Replacing the long-range repulsion in a C₁₂H₁₀ hydrocarbon with two squares by a short-range lower bound

The molecule is C₁₂H₁₀, with the SMILES C=CC1=CC(C2=CC(C=C)=C2)=C1. Its 12 carbons, numbered in that order, have one π orbital each, and the 13 bonds are 1–2–…–10, 3–12, 5–12, 6–11 and 8–11. The Hamiltonian is H = −Σ tᵢⱼhᵢⱼ + U Σ nᵢ↑nᵢ↓ + Σ Vᵢⱼ(nᵢ − 1)(nⱼ − 1), where hᵢⱼ = Σσ (c†ᵢσ cⱼσ + h.c.) hops along a bond. The hopping tᵢⱼ is 2.6 eV on 1–2 and 9–10, 2.2 eV on 2–3, 5–6 and 8–9, and 2.4 eV on the other bonds, with U = 8 eV. The geometry is idealized as flat, with bonds of 1.4 Å, regular rings, radial bonds from the rings and 120° angles in the chains; 1–2–3–4, 4–5–6–11 and 11–8–9–10 are trans. The last sum has each pair of atoms once. At r Å apart, Vᵢⱼ is the screened form U/(2√(1 + 0.6117r²)) rounded to 0.01 eV, which at the shortest distances gives 2.70 eV at 1.40 Å, 2.17 eV at 1.98 Å and 1.87 eV at 2.42 Å.

E₀ is the lowest energy of this finite Pariser–Parr–Pople model with 12 π electrons. How much of the repulsion can a short-range model keep, while staying below it as an operator?

Bounds are rounded outwards (lower ones down, upper ones up), and the uniform repulsion W is rounded down. Errors come from the printed numbers.

Up to one-body terms the repulsion is ½Σᵢⱼ Vᵢⱼnᵢnⱼ, with Vᵢᵢ = U. Its rows for inequivalent atoms are:
atom 1: 8.00, 2.70, 1.87, 1.28, 1.15, 0.89, 0.74, 0.67, 0.57, 0.51, 0.78, 1.53
atom 2: 2.70, 8.00, 2.70, 1.77, 1.42, 1.03, 0.85, 0.74, 0.62, 0.57, 0.85, 1.77
atom 3: 1.87, 2.70, 8.00, 2.70, 2.17, 1.42, 1.10, 0.93, 0.74, 0.67, 1.10, 2.70
atom 4: 1.28, 1.77, 2.70, 8.00, 2.70, 1.77, 1.42, 1.10, 0.85, 0.78, 1.24, 2.17
atom 5: 1.15, 1.42, 2.17, 2.70, 8.00, 2.70, 1.77, 1.42, 1.03, 0.89, 1.77, 2.70
atom 7: 0.74, 0.85, 1.10, 1.42, 1.77, 2.70, 8.00, 2.70, 1.77, 1.53, 2.17, 1.24

Put xᵢ = nᵢ − 1, so that Σxᵢ = 0; all eigenvalues below are on such neutral vectors. If V − W is positive semidefinite on them, dropping ½x·(V − W)x can only lower the energy. This is Onsager's argument, and it leaves the repulsion W and a one-body potential. The simpler model's ground state, tried in the full H, also gives an upper bound. A uniform on-site W can be as large as V's least eigenvalue, 4.578 eV, whose charge pattern is (0.06, −0.13, 0.30, −0.28, 0.47, −0.47, 0.29, −0.30, 0.13, −0.06, 0.28, −0.29). With W = 4.57 eV, the dropped term's mean in H's numerical ground state is spread over V's eigenvectors as follows.

eigenvalue v | ⟨x²⟩ along it | ½(v − 4.57)⟨x²⟩
4.578 | 0.4878 | 0.002
4.700 | 0.4592 | 0.030
4.854 | 0.4556 | 0.065
5.161 | 0.4201 | 0.124
5.431 | 0.4249 | 0.183
5.632 | 0.2610 | 0.139
5.927 | 0.3095 | 0.210
6.025 | 0.2657 | 0.193
7.344 | 0.1101 | 0.153
8.936 | 0.0834 | 0.182
12.528 | 0.0402 | 0.160

A small semidefinite program then chooses, for each of three ranges, a W that is positive semidefinite on neutral vectors and makes that mean nearly least, and V − W ⪰ 0 is checked exactly after rounding. The table has one entry of each symmetry class where some W isn't 0.

atom or pair | V | W on-site | W up to one bond | W up to two bonds
1 | 8.00 | 5.58 | 6.22 | 6.99
2 | 8.00 | 4.63 | 5.74 | 6.54
3 | 8.00 | 4.24 | 5.20 | 6.00
4 | 8.00 | 5.07 | 5.34 | 5.88
5 | 8.00 | 4.32 | 5.24 | 5.95
7 | 8.00 | 4.76 | 5.67 | 5.44
1–2 | 2.70 | 0 | 0.78 | 1.51
2–3 | 2.70 | 0 | 0.44 | 1.06
3–4 | 2.70 | 0 | 0.24 | 0.73
3–12 | 2.70 | 0 | 0.37 | 0.51
4–5 | 2.70 | 0 | 0.25 | 0.73
5–6 | 2.70 | 0 | 0.38 | 0.87
5–12 | 2.70 | 0 | 0.40 | 0.62
1–3 | 1.87 | 0 | 0 | 0.51
2–4 | 1.77 | 0 | 0 | 0.19
2–12 | 1.77 | 0 | 0 | −0.03
3–5 | 2.17 | 0 | 0 | 0.36
4–6 | 1.77 | 0 | 0 | 0.18
4–12 | 2.17 | 0 | 0 | 0.02
5–7 | 1.77 | 0 | 0 | 0.06

Each interacting model's energy is certified by Barta's inequality in Lieb's cone of spin-reflection-positive states, in about 7.4 s. The best determinant found, which breaks spin symmetry with |n↑ − n↓| up to 0.69, gives −20.308 eV, which is 1.775 eV above the last row's upper bound. Errors are measured from that bound, as shares of this correlation energy.

W | largest eigenvalue of V − W | dropped term's mean in H's state | Σ⟨nᵢ↑nᵢ↓⟩ in the simpler model | E₀ ≥ | E₀ ≤ | lower bound's error
none (Hartree) | 12.53 | 9.021 | degenerate | −34.256 | – | 686%
uniform on-site | 7.96 | 1.441 | 1.87 | −23.667 | −21.916 | 89%
on-site | 7.79 | 1.175 | 1.83 | −23.385 | −21.936 | 73%
up to one bond | 6.08 | 0.491 | 1.74 | −22.609 | −22.044 | 30%
up to two bonds | 4.33 | 0.232 | 1.70 | −22.325 | −22.074 | 14%
all of V | 0.00 | 0.000 | 1.66 | −22.084 | −22.083 | –

Cutting V off in the fluctuations x, while keeping the one-body potential, isn't safe. Taking U alone or U and the bonds' Vᵢⱼ as W leaves least eigenvalues of −3.42 and −3.92 eV in V − W, and gives energies of about −18.357 and −21.818 eV, both above E₀.